Contact wells on a line

(a) A particle on the line has H = −d²/dx² − Σgᵢδ(x − xᵢ) (ħ²/2m = 1), with g = (2, −2, 3/2, 3) at the points 0, 1, 3, 4. Enclose the lowest energy E₀.
(b) As in (a), with g = (2, −2, 3, 3).

Bounds are rounded outwards (lower ones down, upper ones up). Gaps and percentages come from the rounded numbers as printed.

(a) At fixed values v on the wells, the least ∫(ψ′² + κ²ψ²) is κv·Mv. A stretch of length L adds coth κL to M's diagonal at both ends and −1/sinh κL between them, and a half-line adds 1. So E₀ ≥ −κ² exactly when κM − diag g ≥ 0, and as no off-diagonal entry is positive it is enough that κ(Mv)ᵢ ≥ gᵢvᵢ for one positive v. Rational e^κ makes M rational.

κ = ln 6 gives (coth, 1/sinh) = (37/35, 12/35) for L = 1 and (1297/1295, 72/1295) for L = 2. With v = (1, 1, 1, 1),
  (12/7) ln 6 ≥ 2, as (Mv)₁ = 72/35 − 12/35 = 12/7
  (430/259) ln 6 ≥ −2, as (Mv)₂ = −12/35 + 2666/1295 − 72/1295 = 430/259
  (430/259) ln 6 ≥ 3/2, as (Mv)₃ = −72/1295 + 2666/1295 − 12/35 = 430/259
  (12/7) ln 6 ≥ 3, as (Mv)₄ = −12/35 + 72/35 = 12/7
so E₀ ≥ −ln²6 > −3.22.

κ = ln 5 gives (coth, 1/sinh) = (13/12, 5/12) for L = 1 and (313/312, 25/312) for L = 2. With v = (1, 1, 1, 2),
  (5/3) ln 5 ≥ 2, as (Mv)₁ = 25/12 − 5/12 = 5/3
  (62/39) ln 5 ≥ −2, as (Mv)₂ = −5/12 + 217/104 − 25/312 = 62/39
  (61/52) ln 5 ≥ 3/2, as (Mv)₃ = −25/312 + 217/104 − 5/6 = 61/52
  (15/4) ln 5 ≥ 6, as (Mv)₄ = −5/12 + 25/6 = 15/4
so E₀ ≥ −ln²5 > −2.60.

κ = ln(9/2) gives (coth, 1/sinh) = (85/77, 36/77) for L = 1 and (6577/6545, 648/6545) for L = 2. Then v = (0, 0, 1, 2) has Mv = (0, −648/6545, 7682/6545, 288/77), and κv·Mv = (7682/6545 + 576/77) ln(9/2) < 3/2 + 12 = Σgv². So E₀ ≤ −ln²(9/2) < −2.26.

So −2.60 ≤ E₀ ≤ −2.26, a gap of 14% of |E₀|. Numerically (uncertified) E₀ ≈ −2.437. On the same scale the lower bounds −3.22 and −2.60 miss it by 32% and 6.7%, and the upper by 7.3%.

(b) κ = ln 7 gives (coth, 1/sinh) = (25/24, 7/24) for L = 1 and (1201/1200, 49/1200) for L = 2. With v = (1, 1, 1, 1),
  (7/4) ln 7 ≥ 2, as (Mv)₁ = 49/24 − 7/24 = 7/4
  (171/100) ln 7 ≥ −2, as (Mv)₂ = −7/24 + 817/400 − 49/1200 = 171/100
  (171/100) ln 7 ≥ 3, as (Mv)₃ = −49/1200 + 817/400 − 7/24 = 171/100
  (7/4) ln 7 ≥ 3, as (Mv)₄ = −7/24 + 49/24 = 7/4
so E₀ ≥ −ln²7 > −3.79.

κ = ln 6 gives (coth, 1/sinh) = (37/35, 12/35) for L = 1 and (1297/1295, 72/1295) for L = 2. With v = (1, 1, 2, 2),
  (12/7) ln 6 ≥ 2, as (Mv)₁ = 72/35 − 12/35 = 12/7
  (2078/1295) ln 6 ≥ −2, as (Mv)₂ = −12/35 + 2666/1295 − 144/1295 = 2078/1295
  (4372/1295) ln 6 ≥ 6, as (Mv)₃ = −72/1295 + 5332/1295 − 24/35 = 4372/1295
  (24/7) ln 6 ≥ 6, as (Mv)₄ = −24/35 + 144/35 = 24/7
so E₀ ≥ −ln²6 > −3.22.

κ = ln(11/2) gives (coth, 1/sinh) = (125/117, 44/117) for L = 1 and (14657/14625, 968/14625) for L = 2. Then v = (0, 0, 1, 1) has Mv = (0, −968/14625, 24782/14625, 22/13), and κv·Mv = (24782/14625 + 22/13) ln(11/2) < 3 + 3 = Σgv². So E₀ ≤ −ln²(11/2) < −2.90.

So −3.22 ≤ E₀ ≤ −2.90, a gap of 10% of |E₀|. Numerically (uncertified) E₀ ≈ −3.091. On the same scale the lower bounds −3.79 and −3.22 miss it by 23% and 4.2%, and the upper by 6.2%.